# Turning a rounded numerical certificate into a proof: one N–F σ bond and two lone pairs of difluoramine with its N–F3 bond stretched to 2.80 Å

Difluoramine (F₂HN, SMILES FNF, with its heavy atoms numbered from the left), with its N–F3 bond stretched from 1.38 to 2.80 Å. We keep 6 electrons in 4 atom-centred combinations of RHF/6-31G* orbitals, and freeze the other 20. They are 1 = s(F1), 2 = sp(N), 3 = p(N→F3), 4 = p(F3→N). Only the Coulomb integrals (pp|qq) and the larger exchange integrals (pq|pq) are kept, and the mean field of the others is included in h. Off-diagonal elements of h that are smaller than 30 millihartree are dropped.

H = Σ h_pq E_pq + ½ Σ (pq|rs) (E_pq E_rs − δ_qr E_ps), where E_pq = a†_p↑ a_q↑ + a†_p↓ a_q↓. It is defined by these rounded integrals, in units of 10 millihartree, with h_pq = h_qp and (pq|rs) = (qp|rs) = (rs|pq). Any others are zero.
h11 = −346, h22 = −287, h33 = −259, h44 = −178, h34 = −3
(11|11) = 98, (11|22) = 30, (11|33) = 35, (11|44) = 16, (22|22) = 82, (22|33) = 65, (22|44) = 21, (33|33) = 68, (33|44) = 21, (44|44) = 84
(23|23) = 9

Proved bounds are rounded outwards, and the gaps between them come from the printed numbers. Means, estimates and other approximate numbers below are rounded one at a time, so a list of them can miss its exact total in the last digit, and one that shows as zero may just be small.

Let E be the lowest energy of 6 electrons with total spin 0. A numerical solver can find a sum of squares that nearly equals H − L, but its output is inexact, so it proves nothing as it stands. The aim is to repair it while giving up as little of L as possible. We keep very few digits here, so that the cost of each step shows.

## A trial state

H is small enough to diagonalize numerically, so we use the ground state and its energy to choose a short trial state, allowing up to nine configurations and 30 determinants in all. For an upper bound, mix these configurations, where |22↑↓⟩ means a†_1↑ a†_1↓ a†_2↑ a†_2↓ a†_3↑ a†_4↓ acting on the vacuum, and so on:
φ1 = |22↑↓⟩ − |22↓↑⟩
φ2 = |2202⟩
φ3 = |2220⟩
The determinant |22↑↓⟩ has the energy −2·346 − 2·287 − 259 − 178 + 98 + 82 + 4·30 + 2·35 + 2·16 + 2·65 + 2·21 + 21 − 9 = −1117. By the Slater–Condon rules, the lower triangle of ⟨φi|H + 1117|φj⟩ is
φ1: 0
φ2: −6, 27
φ3: −6, 0, 83
Take ψ = 50 φ1 + 11 φ2 + 4 φ3. Then ⟨ψ|H + 1117|ψ⟩ = −4405 and ⟨ψ|ψ⟩ = 5137, so E ≤ −1117 − 4405/5137 ≤ −1117.85.

## The solver's answer

Let e_pqrs = E_pq E_rs − δ_qr E_ps, n_p = E_pp and T_pq = E_pq + E_qp, with numbers in place of subscripts, as in e1123, let N count the electrons, and let S² be the square of their total spin. P_pp = a_p↓ a_p↑ and P_pq = a_q↓ a_p↑ + a_p↓ a_q↑ remove singlet pairs. R_pq = (√2 a_q↑ a_p↑, a_q↓ a_p↑ + a_q↑ a_p↓, √2 a_q↓ a_p↓) removes a triplet pair. S_pq = ½ a_p† σ a_q, with σ the Pauli matrices, is a spin vector. Products of vectors are summed over their components. We give the solver a small penalty, refined over three runs, that favours using fewer operators. Here we let the solver use only one-electron operators and the adjoints of the P and R. The solver says that H − L ≈ Σ G_XY X†Y + Z, with L = −1117.88, where
Z = (N − 6)(−167.5 + 49.5 n1 + 19.9 n2 + 18.2 n3 − 0.7 n4 − 1.2 T34) + 0.4 S²
vanishes on the states in question. G should be positive semidefinite, which would make the first part a sum of squares. It has these blocks, shown by their lower triangles.

Block 1:
P22†: 21.7
P33†: 8.9, 3.7
P44†: 0.2, 0.2, 59.1
P34†: 0.8, 0.3, 2.1, 0.1

Block 2:
P23†: 9.3
P24†: 0.5, 0

Block 3:
R13†: 0.8
R14†: 0.8, 0.8

Block 4:
n1: 36.7
n2: −19.7, 10.6
n3: −16.9, 8.9, 14.3
E34: 0, 0, −0.5, 0
E43: 0, −0.1, 1.4, −0.1, 0.3
n4: −17, 9.3, 1.8, 0.4, −1.3, 13.5

Block 5:
E23: 0.1
E24: −0.9, 8.7
E32: 0, −0.2, 0

Block 6:
S11: 49.2
S22: −0.4, 0
S33: −1.2, 0, 0
S34: −0.5, 0, 0, 0
S43: −1.1, 0, 0, 0, 0
S44: −1.2, 0, 0, 0, 0, 0

Block 7:
S23: 0.1
S24: −1.6, 33.1
S32: 0, 0.8, 0
S42: 0, 0.1, 0, 0

## What is wrong with it

First, the identity isn't exact. To find the error ε = H − L − Z − Σ G X†Y, put everything in normal order, using
P_pr†P_qs = e_pqrs + e_psrq, halved for each P with two equal indices
R_pr†R_qs = e_pqrs − e_psrq
E_qp†E_rs = e_pqrs + δ_qr E_ps
S_qp†S_rs = ¾ δ_qr E_ps − ¼ e_pqrs − ½ e_psrq
The adjoints of P and R give the same two-electron terms, along with one-electron terms and constants from their commutators. An operator and its adjoint have the same mean in a real state, so we count them together. For example, here are a few coefficients in H, less those in Z and in each block that has them:
e1133: 35 − 67.5 − 0.8 + 33.8 − 0.6 = −0.1
e2222: 41 − 19.6 − 10.85 − 10.6 = −0.05
e2233: 65 − 37.9 − 9.3 − 17.8 + 0.05 = 0.05
e2332: 9 + 0.4 − 9.3 − 0.1 + 0.025 = 0.025
e4444: 42 + 1 − 29.55 − 13.5 = −0.05
Altogether,
ε = −0.02 − 0.1 E11 + 0.1 E22 − 0.075 E33 + 0.4 E34 + 0.275 E44 − 0.1 e1133 − 0.05 e2222 + 0.05 e2233 − 0.05 e2244 + 0.1 e2323 + 0.025 e2332 − 0.05 e2424 − 0.025 e2442 − 0.05 e3333 − 0.05 e4444

Second, an optimal G has eigenvalues at zero, and rounding pushes some of them below it. The blocks' lowest eigenvalues, rounded down and checked exactly, are −0.019, −0.027, 0, −0.055, −0.021, −0.092 and −0.043.

## The crudest repair

The mean of each E is at most 2 in size, and that of each e at most 4. Adding up the sizes of the coefficients gives ε ≥ −0.02 − 2·0.95 − 4·0.55 = −4.12. A block whose lowest eigenvalue is −η is at least −η Σ X†X, and each X†X is at most its largest eigenvalue:
block 1: Σ X†X ≤ 1 + 1 + 1 + 2 = 5
block 2: Σ X†X ≤ 2 + 2 = 4
block 4: Σ X†X ≤ 4 + 4 + 4 + 2 + 2 + 4 = 20
block 5: Σ X†X ≤ 2 + 2 + 2 = 6
block 6: Σ X†X ≤ 0.75 + 0.75 + 0.75 + 1.5 + 1.5 + 0.75 = 6
block 7: Σ X†X ≤ 1.5 + 1.5 + 1.5 + 1.5 = 6
So E ≥ −1117.88 − 4.12 − 5·0.019 − 4·0.027 − 20·0.055 − 6·0.021 − 6·0.092 − 6·0.043 = −1124.239.

## Using the number of pairs

That allows every term of ε to be as bad as the limits of 2 and 4 permit, all at once, although its mean in ψ is only about 0.00. A better way is to treat ε like a Hamiltonian. For a fixed number of particles it is a constant plus a sum over pairs, with its one-particle part shared among each particle's partners. So it is at least that constant, plus the number of singlet pairs times the lowest singlet eigenvalue of that two-particle matrix, and the same for triplets. Here the electrons form 6 singlet and 9 triplet pairs, and the 2 holes 1 and 0. With the eigenvalues rounded down,
by electrons, ε ≥ −0.02 − 6·0.212 − 9·0.144 = −2.588
by holes, ε ≥ −0.32 − 0.447 = −0.767

The same method applies to the sum of the terms −η Σ X†X, whose mean in ψ is about −1.03. By electrons, it is at least −0.203 − 6·0.107 − 9·0.073 = −1.502. By holes, it is at least −0.88 − 0.154 = −1.034. So E ≥ −1117.88 − 0.767 − 1.034 = −1119.681.

## Letting the pair blocks absorb the errors

An error only matters in the directions where G is nearly zero. Elsewhere G can absorb it for nothing. The blocks of P and R are themselves a two-particle matrix for electrons, and those of their adjoints are one for holes. So add ε, and the terms −η Σ X†X of all the other blocks, to one of these before taking its lowest eigenvalues.
With blocks 1, 2 and 3, by holes, the sum is at least −1.2 − 0.236 = −1.436.
So E ≥ −1117.88 − 1.436 = −1119.316.

## Raising only the cheap diagonal entries

Adding η to every diagonal entry of a block costs η times the mean of Σ X†X. It may be cheaper to raise only the entries that its negative directions need, and among those to prefer an X†X with a small mean in ψ.
In block 4 the means are about 4.00, 4.00, 0.99, 1.99, 1.95 and 1.07. Adding 0.03 for n2, 0.03 for n3, 0.09 for E34, 0.09 for E43 and 0.01 for n4 makes it positive.
In block 5 the means are about 0.00, 0.00 and 1.02. Adding 0.06 for E23 and 0.02 for E32 makes it positive.
In block 6 the means are about 0.00, 0.00, 0.73, 0.04, 0.00 and 0.73. Adding 0.07 for S22, 0.08 for S33, 0.08 for S34, 0.18 for S43 and 0.08 for S44 makes it positive.
In block 7 the means are about 0.00, 0.00, 0.77 and 0.73. Adding 0.09 for S23, 0.04 for S32 and 0.01 for S42 makes it positive.
With these in place of the terms in η, the sum by holes is at least −0.6 − 0.554 = −1.154. So E ≥ −1117.88 − 1.154 = −1119.034.

## Writing out the squares instead

Another way to make a block positive is to write it as explicit squares. Complete the square on its largest diagonal entry, round the coefficients, and repeat until only rounding errors are left. Squares are positive however they are rounded, and what is left of the block joins ε.
block 4: 36.7|n1 − 0.54 n2 − 0.46 n3 − 0.46 n4|² + 6.53|n3 − 0.03 n2 − 0.08 E34 + 0.21 E43 − 0.91 n4|² + 0.33|n4 + 0.02 n2 − 0.23 E34 − 0.16 E43|²
block 5: 8.7|E24 − 0.1 E23 − 0.02 E32|²
block 6: 49.2|S11 − 0.01 S22 − 0.02 S33 − 0.01 S34 − 0.02 S43 − 0.02 S44|²
block 7: 33.1|S24 − 0.05 S23 + 0.02 S32|²
With no terms in η, the sum by holes is then at least −1.25024 + 0.323 = −0.92724. So E ≥ −1117.88 − 0.92724 = −1118.80724.

## What each repair costs

| repair | loss from L, in millihartree |
| --- | --- |
| adding up the sizes | 63.6 |
| counting pairs | 18.0 |
| absorbing the errors | 14.4 |
| raising only the cheap entries | 11.5 |
| writing out the squares | 9.27 |

## Result

So, rounding outwards, −1118.81 ≤ E ≤ −1117.85 is proved for this Hamiltonian. The window is 0.96 wide (about 9.6 millihartree). Diagonalizing in floating point gives E ≈ −1117.88, which isn't part of the proof.

# The same method for the π electrons of nitrosyl chloride with its N–Cl bond stretched to 2.05 Å

Nitrosyl chloride (ClNO, SMILES O=NCl), with its N–Cl bond stretched from 1.79 to 2.05 Å. Bond lengths in Å: O–N 1.16. We keep 4 electrons in 3 atom-centred combinations of RHF/cc-pVDZ orbitals, and freeze the other 28. They are 1 = p(O), 2 = p(N), 3 = p(Cl).

H = Σ h_pq E_pq + ½ Σ (pq|rs) (E_pq E_rs − δ_qr E_ps), where E_pq = a†_p↑ a_q↑ + a†_p↓ a_q↓. It is defined by these rounded integrals, in units of 10 millihartree, with h_pq = h_qp and (pq|rs) = (qp|rs) = (rs|pq). Any others are zero.
h11 = −161, h22 = −151, h33 = −138, h12 = −18, h23 = −3
(11|11) = 83, (11|22) = 40, (11|33) = 19, (22|22) = 76, (22|33) = 24, (33|33) = 52
(12|12) = 1
(11|12) = −1, (22|12) = −1, (22|23) = −1

Let E be the lowest energy of 4 electrons with total spin 0.

## A trial state

H is small enough to diagonalize numerically, so we use the ground state and its energy to choose a short trial state, allowing up to nine configurations and 30 determinants in all. For an upper bound, mix these configurations, where |↑↓2⟩ means a†_1↑ a†_2↓ a†_3↑ a†_3↓ acting on the vacuum, and so on:
φ1 = |↑↓2⟩ − |↓↑2⟩
φ2 = |202⟩
φ3 = |022⟩
φ4 = |↑2↓⟩ − |↓2↑⟩
φ5 = |2↑↓⟩ − |2↓↑⟩
The determinant |↑↓2⟩ has the energy −161 − 151 − 2·138 + 52 + 40 + 2·19 + 2·24 = −410. By the Slater–Condon rules, the lower triangle of ⟨φi|H + 410|φj⟩ is
φ1: 2
φ2: −38, 23
φ3: −38, 1, 56
φ4: 8, 0, 0, 62
φ5: 0, −6, 0, 40, 46
Take ψ = 50 φ1 + 41 φ2 + 23 φ3 − 5 φ4 + 5 φ5. Then ⟨ψ|H + 410|ψ⟩ = −173787 and ⟨ψ|ψ⟩ = 7310, so E ≤ −410 − 173787/7310 ≤ −433.77.

## The solver's answer

Here we let the solver use only one-electron operators and the adjoints of the P and R. The solver says that H − L ≈ Σ G_XY X†Y + Z, with L = −433.78, where
Z = (N − 4)(−94.4 + 29.7 n1 + 30.8 n2 + 1.3 n3 − 0.3 T12 − 0.1 T13 − 0.4 T23) + 3.5 S²
vanishes on the states in question. G should be positive semidefinite, which would make the first part a sum of squares. It has these blocks, shown by their lower triangles.

Block 1:
P11†: 0
P22†: 0, 0
P33†: 0.1, 0.2, 46.3
P12†: 0, 0, 0.2, 0
P13†: 0, 0, 0.6, 0, 0
P23†: 0, 0, 0.2, 0, 0, 0

Block 2:
R12†: 1.4
R13†: −0.2, 0
R23†: −0.6, 0.1, 0.2

Block 3:
n1: 15.9
E12: −8.8, 6.4
E13: 1.2, −0.8, 0.1
E21: 4.9, −3.6, 0.4, 2
n2: −5.7, 7.1, −0.8, −3.9, 12
E23: 0.1, −0.7, 0.1, 0.4, −1.6, 0.3
E31: −0.9, 0.9, −0.2, −0.2, 1.5, −0.2, 3.5
E32: −0.7, 0.7, −0.1, −0.4, 1.4, −0.2, 0, 3.4
n3: −5, 0.8, −0.2, −0.5, −3.2, 0.8, −0.3, −0.5, 4.2

Block 4:
S11: 2
S12: −6, 18.4
S13: 0.6, −1.9, 0.2
S21: 1.8, −5.4, 0.6, 1.6
S22: −2.4, 7.4, −0.8, −2.2, 2.9
S23: 0.3, −0.8, 0.1, 0.2, −0.3, 0
S31: −0.4, 1.3, −0.1, −0.4, 0.5, −0.1, 0.1
S32: −0.7, 2.1, −0.2, −0.6, 0.9, −0.1, 0.1, 0.3
S33: 0.1, −0.2, 0, 0.1, −0.1, 0, 0, 0, 0

## What is wrong with it

First, the identity isn't exact.
For example, here are a few coefficients in H, less those in Z and in each block that has them:
e1122: 40 − 58.75 − 1.4 + 11.4 + 8.8 = 0.05
e1221: 1 + 3.5 + 1.4 − 8.4 + 2.6 = 0.1
e1322: 0.2 − 1.2 − 1.4 + 2.15 = −0.25
e2233: 24 − 30.35 − 0.2 + 6.4 + 0.1 = −0.05
e3333: 26 + 1.325 − 23.15 − 4.2 = −0.025
Altogether,
ε = 0.28 − 0.1 E11 + 0.35 E12 + 0.4 E13 − 0.025 E22 − 0.1 E23 − 0.175 E33 + 0.025 e1111 + 0.1 e1112 − 0.1 e1113 + 0.05 e1122 − 0.1 e1123 − 0.05 e1133 + 0.1 e1212 + 0.25 e1213 + 0.1 e1221 − 0.15 e1223 + 0.05 e1231 + 0.1 e1232 − 0.05 e1233 + 0.15 e1313 − 0.25 e1322 − 0.25 e1323 + 0.075 e1331 + 0.1 e2223 − 0.05 e2233 + 0.05 e2323 − 0.025 e2332 − 0.2 e2333 − 0.025 e3333

Second, an optimal G has eigenvalues at zero, and rounding pushes some of them below it. The blocks' lowest eigenvalues, rounded down and checked exactly, are −0.011, −0.058, −0.075 and −0.135.

## The crudest repair

Adding up the sizes of the coefficients gives ε ≥ 0.28 − 2·1.15 − 4·2.4 = −11.62. A block whose lowest eigenvalue is −η is at least −η Σ X†X, and each X†X is at most its largest eigenvalue:
block 1: Σ X†X ≤ 1 + 1 + 1 + 2 + 2 + 2 = 9
block 2: Σ X†X ≤ 6 + 6 + 6 = 18
block 3: Σ X†X ≤ 4 + 2 + 2 + 2 + 4 + 2 + 2 + 2 + 4 = 24
block 4: Σ X†X ≤ 0.75 + 1.5 + 1.5 + 1.5 + 0.75 + 1.5 + 1.5 + 1.5 + 0.75 = 11.25
So E ≥ −433.78 − 11.62 − 9·0.011 − 18·0.058 − 24·0.075 − 11.25·0.135 = −449.86175.

## Using the number of pairs

That allows every term of ε to be as bad as the limits of 2 and 4 permit, all at once, although its mean in ψ is only about −0.19. A better way is to treat ε like a Hamiltonian. Here the electrons form 3 singlet and 3 triplet pairs, and the 2 holes 1 and 0. With the eigenvalues rounded down,
by electrons, ε ≥ 0.28 − 3·0.559 − 3·0.268 = −2.201
by holes, ε ≥ −0.82 − 0.153 = −0.973

The same method applies to the sum of the terms −η Σ X†X, whose mean in ψ is about −1.32. By electrons, it is at least −1.143 − 3·0.068 + 3·0.003 = −1.338. By holes, it is at least −0.9 − 0.427 = −1.327. So E ≥ −433.78 − 0.973 − 1.327 = −436.08.

## Letting the pair blocks absorb the errors

The blocks of P and R are themselves a two-particle matrix for electrons, and those of their adjoints are one for holes. So add ε, and the terms −η Σ X†X of all the other blocks, to one of these before taking its lowest eigenvalues.
With blocks 1 and 2, by holes, the sum is at least −1.72 − 0.549 = −2.269.
So E ≥ −433.78 − 2.269 = −436.049.

## Raising only the cheap diagonal entries

In block 3 the means are about 1.64, 1.52, 0.84, 1.83, 1.01, 1.16, 0.02, 0.02 and 3.96. Adding 0.06 for E12, 0.11 for E13, 0.08 for E21 and 0.06 for E23 makes it positive.
In block 4 the means are about 0.52, 0.11, 0.62, 0.35, 0.52, 0.86, 0.01, 0.01 and 0.01. Adding 0.04 for S11, 0.14 for S13, 0.13 for S21, 0.13 for S22, 0.15 for S23, 0.28 for S31, 0.13 for S32 and 0.11 for S33 makes it positive.
With these in place of the terms in η, the sum by holes is at least −0.82 − 0.839 = −1.659. So E ≥ −433.78 − 1.659 = −435.439.

## Writing out the squares instead

block 3: 15.9|n1 − 0.55 E12 + 0.08 E13 + 0.31 E21 − 0.36 n2 + 0.01 E23 − 0.06 E31 − 0.04 E32 − 0.31 n3|² + 9.94|n2 + 0.4 E12 − 0.03 E13 − 0.21 E21 − 0.16 E23 + 0.12 E31 + 0.12 E32 − 0.5 n3|² + 3.3|E31 − 0.03 E12 − 0.03 E13 + 0.1 E21 − 0.05 E32|² + 3.22|E32 − 0.04 E12 − 0.01 E13 + 0.02 E21 − 0.03 n3|² + 0.18|n3 + 0.4 E12 + 0.24 E13 − 0.07 E21 + 0.29 E23|²
block 4: 18.4|S12 − 0.33 S11 − 0.1 S13 − 0.29 S21 + 0.4 S22 − 0.04 S23 + 0.07 S31 + 0.11 S32 − 0.01 S33|²
With no terms in η, the sum by holes is then at least −1.217632 − 0.3 = −1.517632. So E ≥ −433.78 − 1.517632 = −435.297632.

## What each repair costs

| repair | loss from L, in millihartree |
| --- | --- |
| adding up the sizes | 161 |
| counting pairs | 23.0 |
| absorbing the errors | 22.7 |
| raising only the cheap entries | 16.6 |
| writing out the squares | 15.2 |

## Result

So, rounding outwards, −435.30 ≤ E ≤ −433.77 is proved for this Hamiltonian. The window is 1.53 wide (about 15 millihartree). Diagonalizing in floating point gives E ≈ −433.78, which isn't part of the proof.

# The same method for the out-of-plane π electrons of nitrosyl chloride with its N–Cl bond stretched to 3.95 Å

Nitrosyl chloride (ClNO, SMILES O=NCl), with its N–Cl bond stretched from 1.79 to 3.95 Å. Bond lengths in Å: O–N 1.16. We keep 4 electrons in 3 atom-centred combinations of RHF/cc-pVDZ orbitals, and freeze the other 28. They are 1 = p(O), 2 = p(N), 3 = p(Cl).

H = Σ h_pq E_pq + ½ Σ (pq|rs) (E_pq E_rs − δ_qr E_ps), where E_pq = a†_p↑ a_q↑ + a†_p↓ a_q↓. It is defined by these rounded integrals, in units of 10 millihartree, with h_pq = h_qp and (pq|rs) = (qp|rs) = (rs|pq). Any others are zero.
h11 = −163, h22 = −138, h33 = −110, h12 = −18
(11|11) = 84, (11|22) = 40, (11|33) = 11, (22|22) = 76, (22|33) = 13, (33|33) = 52
(12|12) = 1
(11|12) = −1

Let E be the lowest energy of 4 electrons with total spin 0.

## A trial state

H is small enough to diagonalize numerically, so we use the ground state and its energy to choose a short trial state, allowing up to nine configurations and 30 determinants in all. For an upper bound, mix these configurations, where |↑↓2⟩ means a†_1↑ a†_2↓ a†_3↑ a†_3↓ acting on the vacuum, and so on:
φ1 = |↑↓2⟩ − |↓↑2⟩
φ2 = |202⟩
φ3 = |022⟩
The determinant |↑↓2⟩ has the energy −163 − 138 − 2·110 + 52 + 40 + 2·11 + 2·13 = −381. By the Slater–Condon rules, the lower triangle of ⟨φi|H + 381|φj⟩ is
φ1: 2
φ2: −38, 15
φ3: −36, 1, 65
Take ψ = 20 φ1 + 19 φ2 + 8 φ3. Then ⟨ψ|H + 381|ψ⟩ = −29721 and ⟨ψ|ψ⟩ = 1225, so E ≤ −381 − 29721/1225 ≤ −405.26.

## The solver's answer

Here we let the solver use only one-electron operators and the adjoints of the P and R. The solver says that H − L ≈ Σ G_XY X†Y + Z, with L = −405.26, where
Z = (N − 4)(−78.9 + 30.1 n1 + 28.8 n2 − 10.6 n3 − 0.5 T12)
vanishes on the states in question. G should be positive semidefinite, which would make the first part a sum of squares. It has these blocks, shown by their lower triangles.

Block 1:
P33†: 66.4

Block 2:
R12†: 3.9

Block 3:
n1: 13.9
E12: −9.2, 8.1
E21: 3.7, −3.3, 1.3
n2: −5.3, 7.6, −3.1, 10.5
n3: −4.3, 0.8, −0.3, −2.6, 3.4

Block 4:
S11: 2.6
S12: −8.2, 25.5
S21: 1.6, −5, 1
S22: −2.1, 6.7, −1.3, 1.7

## What is wrong with it

First, the identity isn't exact.
For example, here are a few coefficients in H, less those in Z and in each block that has them:
e1111: 42 − 30.1 − 13.9 + 1.95 = −0.05
e1112: −2 + 1 + 11 − 9.9 = 0.1
e1133: 11 − 19.5 + 8.6 = 0.1
e1221: 1 + 3.9 − 9.4 + 4.525 = 0.025
e2222: 38 − 28.8 − 10.5 + 1.275 = −0.025
Altogether,
ε = −0.14 − 0.15 E12 + 0.1 E33 − 0.05 e1111 + 0.1 e1112 + 0.1 e1133 + 0.1 e1212 + 0.025 e1221 + 0.1 e1222 − 0.025 e2222

Second, an optimal G has eigenvalues at zero, and rounding pushes some of them below it. The blocks' lowest eigenvalues, rounded down and checked exactly, are 66.4, 3.9, −0.039 and −0.091.

## The crudest repair

Adding up the sizes of the coefficients gives ε ≥ −0.14 − 2·0.25 − 4·0.5 = −2.64. A block whose lowest eigenvalue is −η is at least −η Σ X†X, and each X†X is at most its largest eigenvalue:
block 3: Σ X†X ≤ 4 + 2 + 2 + 4 + 4 = 16
block 4: Σ X†X ≤ 0.75 + 1.5 + 1.5 + 0.75 = 4.5
So E ≥ −405.26 − 2.64 − 16·0.039 − 4.5·0.091 = −408.9335.

## Using the number of pairs

That allows every term of ε to be as bad as the limits of 2 and 4 permit, all at once, although its mean in ψ is only about 0.27. A better way is to treat ε like a Hamiltonian. Here the electrons form 3 singlet and 3 triplet pairs, and the 2 holes 1 and 0. With the eigenvalues rounded down,
by electrons, ε ≥ −0.14 − 3·0.179 − 3·0.025 = −0.752
by holes, ε ≥ 0.26 − 0.6 = −0.34

The same method applies to the sum of the terms −η Σ X†X, whose mean in ψ is about −0.53. By electrons, it is at least −3·0.104 − 3·0.085 = −0.567. By holes, it is at least −0.468 − 0.059 = −0.527. So E ≥ −405.26 − 0.34 − 0.527 = −406.127.

## Letting the pair blocks absorb the errors

The blocks of P and R are themselves a two-particle matrix for electrons, and those of their adjoints are one for holes. So add ε, and the terms −η Σ X†X of all the other blocks, to one of these before taking its lowest eigenvalues.
With blocks 1 and 2, by holes, the sum is at least −0.208 − 0.338 = −0.546.
So E ≥ −405.26 − 0.546 = −405.806.

## Raising only the cheap diagonal entries

In block 3 the means are about 1.83, 1.41, 1.90, 0.86 and 4.00. Adding 0.01 for E12, 0.06 for E21 and 0.06 for n3 makes it positive.
In block 4 the means are about 0.49, 0.08, 0.44 and 0.49. Adding 0.06 for S11, 0.17 for S12 and 0.09 for S22 makes it positive.
With these in place of the terms in η, the sum by holes is at least 0.02 − 0.547 = −0.527. So E ≥ −405.26 − 0.527 = −405.787.

## Writing out the squares instead

block 3: 13.9|n1 − 0.66 E12 + 0.27 E21 − 0.38 n2 − 0.31 n3|² + 8.49|n2 + 0.48 E12 − 0.2 E21 − 0.5 n3|²
block 4: 25.5|S12 − 0.32 S11 − 0.2 S21 + 0.26 S22|²
With no terms in η, the sum by holes is then at least 0.02684 − 0.156 = −0.12916. So E ≥ −405.26 − 0.12916 = −405.38916.

## What each repair costs

| repair | loss from L, in millihartree |
| --- | --- |
| adding up the sizes | 36.7 |
| counting pairs | 8.67 |
| absorbing the errors | 5.46 |
| raising only the cheap entries | 5.27 |
| writing out the squares | 1.29 |

## Result

So, rounding outwards, −405.39 ≤ E ≤ −405.26 is proved for this Hamiltonian. The window is 0.13 wide (about 1.3 millihartree). Diagonalizing in floating point gives E ≈ −405.26, which isn't part of the proof.